The ³I terms of g⁸ with contact repulsion: a test of Hund's first rule by pair counting

Eight spin-½ fermions occupy the 18 states of one l = 4 shell, without spin–orbit coupling. With n_λ the number of pairs of orbital angular momentum λ,
H = 100 n₀ + 26 n₂ + 16 n₄ + 14 n₆ + 20 n₈,
scaled and rounded from a contact repulsion. Bound E, the lowest of the 48 ³I terms, and compare it with the term that Hund's rules pick.

Bounds are rounded outwards (lower ones down, upper ones up), and the certificate's collected terms down. Gaps and percentages come from the printed numbers.

Hund's term ⁹G occurs once and contains the determinant with m = 4, 3, 2, 1, 0, −1, −2, −3 up. That has n₁ = 7/3, n₃ = 49/9, n₅ = 77/9 and n₇ = 35/3, so E(⁹G) = 0.

Minimizing ⟨H⟩ over mean n_λ ≥ 0, under conditions that every state obeys, bounds E from below. Of the 28 pairs, spin 1 makes Y = n₁ + n₃ + n₅ + n₇ = S(S + 1)/2 + 3·8·6/8 = 19 triplets. L = 6 fixes X = 2 n₁ + 6 n₂ + 12 n₃ + 20 n₄ + 30 n₅ + 42 n₆ + 56 n₇ + 72 n₈ at 42 + 8·6·20 = 1002. So E ≥ 126.0, at n₅ = 220/13, n₆ = 9 and n₇ = 27/13. The squares of the charge and spin multipoles of rank k ≤ 8 can't be negative: G_k = 8 + 2 Σ R_k n_λ ≥ 0 and G′_k = 24 + 2 (Σ_(λ odd) − 3 Σ_(λ even)) R_k n_λ ≥ 0, with the 6j symbol R_k = 9(−1)^λ{4 4 λ; 4 4 k}. With v particles unpaired (the seniority), the quasi-spin Casimir gives n₀ = (8 − v)(12 − v)/36. The levels divide into 5 with v = 4, 18 with v = 6 and 25 with v = 8, so n₀ ≤ 8/9.

Each step imposes the violated condition that raises the bound most. Only the closest runners-up are named, and bounds come from the unrounded minima.
1. G₂ = 8 + (1540 n₀ + 1309 n₁ + 883 n₂ + 334 n₃ − 230 n₄ − 665 n₅ − 791 n₆ − 392 n₇ + 784 n₈)/770 is −16.9 there. Imposing G₂ ≥ 0 gains nothing, but moves the minimum to n₁ ≈ 5.74, n₅ ≈ 4.99, n₆ = 9 and n₇ ≈ 8.26.
2. G₃ = 8 − (770 n₀ + 539 n₁ + 167 n₂ − 191 n₃ − 365 n₄ − 245 n₅ + 119 n₆ + 392 n₇ − 196 n₈)/385 is −8.1 there. Imposing G₃ ≥ 0 gives E ≥ 127.7, at n₁ ≈ 0.689, n₃ ≈ 9.35, n₆ ≈ 8.72, n₇ ≈ 8.96 and n₈ ≈ 0.285. In its place, G₈ (which was −1.4) would give no gain and G′₅ (which was −7.6) would give no gain.
3. G′₄ = 24 − (6006 n₀ − 1001 n₁ − 897 n₂ + 949 n₃ − 1401 n₄ − 581 n₅ + 2163 n₆ + 784 n₇ + 588 n₈)/1001 is −10.2 there. Imposing G′₄ ≥ 0 gives E ≥ 131.0, at n₁ ≈ 1.15, n₃ ≈ 7.11, n₄ ≈ 2.50, n₅ ≈ 0.395, n₆ ≈ 6.50 and n₇ ≈ 10.35. In its place, G₄ (which was −0.86) would give 128.0.
4. G₄ = 8 + (2002 n₀ + 1001 n₁ − 299 n₂ − 949 n₃ − 467 n₄ + 581 n₅ + 721 n₆ − 784 n₇ + 196 n₈)/1001 is −2.0 there. Imposing G₄ ≥ 0 gives E ≥ 131.0, at n₁ ≈ 1.41, n₃ ≈ 6.74, n₄ ≈ 2.01, n₅ ≈ 1.08, n₆ ≈ 6.81, n₇ ≈ 9.77 and n₈ ≈ 0.174.
Now all 16 hold. For a certificate, subtract the conditions with rounded multipliers, collect terms, and give all 28 pairs the lowest coefficient:
H ≥ H − 1.39 G₂ − 0.974 G₃ − 0.328 G′₄ − 0.0343 G₄ + 15.3 (Y − 19) − 0.062 (X − 1002)
≥ −255.635 + 101.067 n₀ + 13.814 n₁ + 24.172 n₂ + 13.813 n₃ + 13.808 n₄ + 13.810 n₅ + 13.809 n₆ + 13.811 n₇ + 13.810 n₈
≥ −255.635 + 28·13.808 ≥ 130.9. The unrounded certificate, which isn't printed, proves the stronger 131.0.

The best ³I vector in 434 determinants, with n_λ ≈ 3×10⁻⁶, 2.17, 0.32, 4.44, 2.14, 4.62, 4.83, 7.78, 1.71, gives E ≤ 144.5. Its excess of 13.6 over 130.9 comes from the certificate's terms (multiplier times value in the unrounded state), led by 0.328·10.4 for G′₄ (25%), 0.974·3.45 for G₃ (25%), 10.364·0.324 for n₂ (25%) and 1.39·2.18 for G₂ (22%). The linear program (4 ms) leaves a gap of 9.3% of 144.5, that vector's distance to ⁹G. For O cubic in the fermion operators, O†O + OO† ≥ 0 has no three-body part. These T1 and T2 conditions (0.1 s) raise the bound to 138.4 (gap 4.2%).
So 138.4 ≤ E − E(⁹G) ≤ 144.5, with the lower bound from the run with T1 and T2, whose own certificate isn't printed. The ³I terms obey Hund's first rule, as the sum rules already show.

Lower and upper bounds on the lowest term of each of these types, measured from ⁹G:
term | how many | linear program | + T1, T2 | at most
³D | 27 | 128.9 | 136.7 | 147.7
³F | 43 | 129.2 | 137.0 | 145.2
³G | 43 | 129.7 | 137.4 | 143.7
³H | 53 | 130.3 | 137.8 | 143.9
³I | 48 | 131.0 | 138.4 | 144.5
³K | 52 | 131.9 | 139.0 | 145.5
³L | 43 | 132.9 | 139.8 | 145.4
³M | 42 | 134.0 | 140.7 | 148.7
³N | 32 | 135.2 | 141.8 | 147.9